Finite-size gap criteria for a qutrit chain with a matrix-product ground state

On an infinite chain with the states |0⟩, |1⟩, |2⟩, Ω has amplitudes ⋯A(s₁)A(s₂)⋯, where
A(0) = [[1,−2], [−1,1]]
A(1) = [[1,1], [0,1]]
A(2) = [[2,1], [1,1]]
In H = Σhᵢ, each h projects 2 adjacent sites on the kernel of their density matrix in Ω. Bound the bulk gap Δ.

All bounds are rounded outwards (lower ones down, upper ones up). The factor after “at least” comes from the printed bounds, and is rounded down.

The entries of A(s₁)A(s₂) give the 2-site states that occur in Ω:
(1,1): 3|00⟩ + |01⟩ + |11⟩ + 3|12⟩ + |20⟩ + 2|21⟩ + 5|22⟩
(1,2): −4|00⟩ − |01⟩ − |02⟩ − |10⟩ + 2|11⟩ + 2|12⟩ − 3|20⟩ + 3|21⟩ + 3|22⟩
(2,1): −2|00⟩ − |01⟩ − |02⟩ − |10⟩ + |12⟩ + |21⟩ + 3|22⟩
(2,2): 3|00⟩ + |10⟩ + |11⟩ + |12⟩ − |20⟩ + 2|21⟩ + 2|22⟩
They span 4 of 9 dimensions. Products of length 2 span all 2×2 matrices and 3 sites have exactly 4 zero-energy states. So on any longer stretch those differ only by their end indices, and Ω is the infinite chain's only one. The range of h is the orthogonal complement, spanned by these vectors:
|01⟩ − |12⟩ − |20⟩ − |21⟩ + |22⟩
|02⟩ − 2|11⟩ + |12⟩ − |20⟩
|01⟩ − 2|02⟩ + |10⟩ − |11⟩ + |12⟩ − |20⟩ − |21⟩
|00⟩ − |02⟩ − 3|10⟩ + |21⟩ − |22⟩
|00⟩ − 2|01⟩ + |02⟩ − 2|10⟩ + |11⟩ + |12⟩ − |20⟩ − 2|21⟩

H² is H plus anticommutators, and only those of overlapping terms can be negative. Projectors obey {h₁,h₂} ≥ −c(h₁ + h₂), where c² is the largest eigenvalue x < 1 of h₁h₂. Its distinct blocks with such an x above 0:
On the 27 states connected to |000⟩ h₁ and h₂ have ranks 15 and 15; x = 0.507
So c ≤ 0.713: H² ≥ (1 − 2c)H has coefficient −0.426 and fails.

Finite-size criteria. Let εₘ be the least nonzero level of m consecutive terms. Here ε₅ ≥ 0.0532, so for weights wⱼ the translates of (Σwⱼhⱼ)² sum to at least ε₅(Σwⱼ)²H/5, by Cauchy–Schwarz. That sum counts the products of terms n apart with weight qₙ = Σwⱼwⱼ₊ₙ. Compared with q₁H², it lacks only products of commuting terms, which are ≥ 0, and h² = h bounds its excess.
Knabe's flat weights: w = (1, 1, 1, 1, 1), q = (5, 4, 3, 2, 1), so 4H² + H ≥ (5²/5)·0.0532H, which is empty unless ε₅ > 1/5.
Gosset and Mozgunov's j(m + 1 − j): w = (5, 8, 9, 8, 5), q = (259, 224, 154, 80, 25), so 224H² + 35H ≥ (35²/5)·0.0532H, which is empty unless ε₅ > 1/7.

The transfer map E(X) = ΣA(s)XA(s)ᵀ is [[6,1,1,6], [1,4,3,0], [1,3,4,0], [2,0,0,3]] on X₁₁,X₁₂,X₂₁,X₂₂. From (x − 1)(x − 9)(x² − 7x + 4) = 0 its top eigenvalue is λ = 9, with left eigenvector L = [[2,1], [1,2]] and right R = [[6,3], [3,2]]. The next in modulus is 6.372, so the correlation length is 2.90.

One site has density matrix [[2,−3,−6], [−3,14,26], [−6,26,50]]/66. A single mode Σₓe^(ikx)(Oₓ − ⟨O⟩)Ω is orthogonal to Ω, so Δ is at most its energy f/S, where f and S are the Fourier sums over all x of ⟨O₀†HOₓ⟩ and of the connected Cₓ = ⟨O₀†Oₓ⟩. Cₓ and S come from unrounded values:
O | ⟨O⟩ | C₀, C₁, C₂ | f | k | S | Δ ≤
|0⟩⟨0| | 1/33 | 32/1089, 112/9801, 0.00744 | 0.0251 + 0.00106 cos k | 0 | 112/1089 | 0.255
|0⟩⟨1| | −1/22 | 305/1452, 29/39204, 0.000989 | 0.263 − 0.0145 cos k | 0 | 347/1584 | 1.14
|0⟩⟨2| | −1/11 | 272/363, 25/19602, 0.00171 | 0.958 − 0.0595 cos k | 0 | 0.766 | 1.18
|1⟩⟨0| | −1/22 | 41/1452, 29/39204, 0.000989 | 0.0359 − 0.00309 cos k | 0 | 59/1584 | 0.881
|1⟩⟨1| | 7/33 | 182/1089, −56/9801, −64/88209 | 0.205 − 0.0323 cos k | 0 | 166/1089 | 1.14
|1⟩⟨2| | 13/33 | 656/1089, 0.0104, 0.00281 | 0.726 − 0.0630 cos k | 0 | 0.638 | 1.04
|2⟩⟨0| | −1/11 | 8/363, 25/19602, 0.00171 | 0.02764 − 0.002268 cos k | 0 | 169/4356 | 0.654
|2⟩⟨1| | 13/33 | 62/1089, 0.0104, 0.00281 | 0.06755 + 0.01064 cos k | 0 | 403/4356 | 0.846
|2⟩⟨2| | 25/33 | 200/1089, 40/9801, 0.00608 | 0.2226 − 0.02787 cos k | 0 | 256/1089 | 0.829
Optimizing a plane wave of one tensor B that replaces the A's on 1, 2, 3, 4, 5 sites (8, 24, 72, 216, 648 parameters, 2 s) gives Δ ≤ 0.0270, 0.0255, 0.0245, 0.0237, 0.0231 at k = 0.

The lower bounds from each length follow, but no length makes a finite-size criterion positive. A semidefinite program also looks for a γ for which H² − γH splits into positive m-term pieces and positive distant products, so Δ ≥ γ.
m | largest matrix | εₘ ≥ | unknowns in the program | γ | seconds
2 | 27 | 0.2878 | 15 | fails (≈ −0.019) | <0.01
3 | 81 | 0.1501 | 276 | fails (≈ −0.0090) | 0.1
4 | 243 | 0.0884 | 3003 | fails (≈ −0.0050) | 8
5 | 729 | 0.0532 | – | not run | 0.3

So Δ ≤ 0.0231, and none of these lower bounds is positive. The level ε₅ exceeds Δ by a factor of at least 2.3.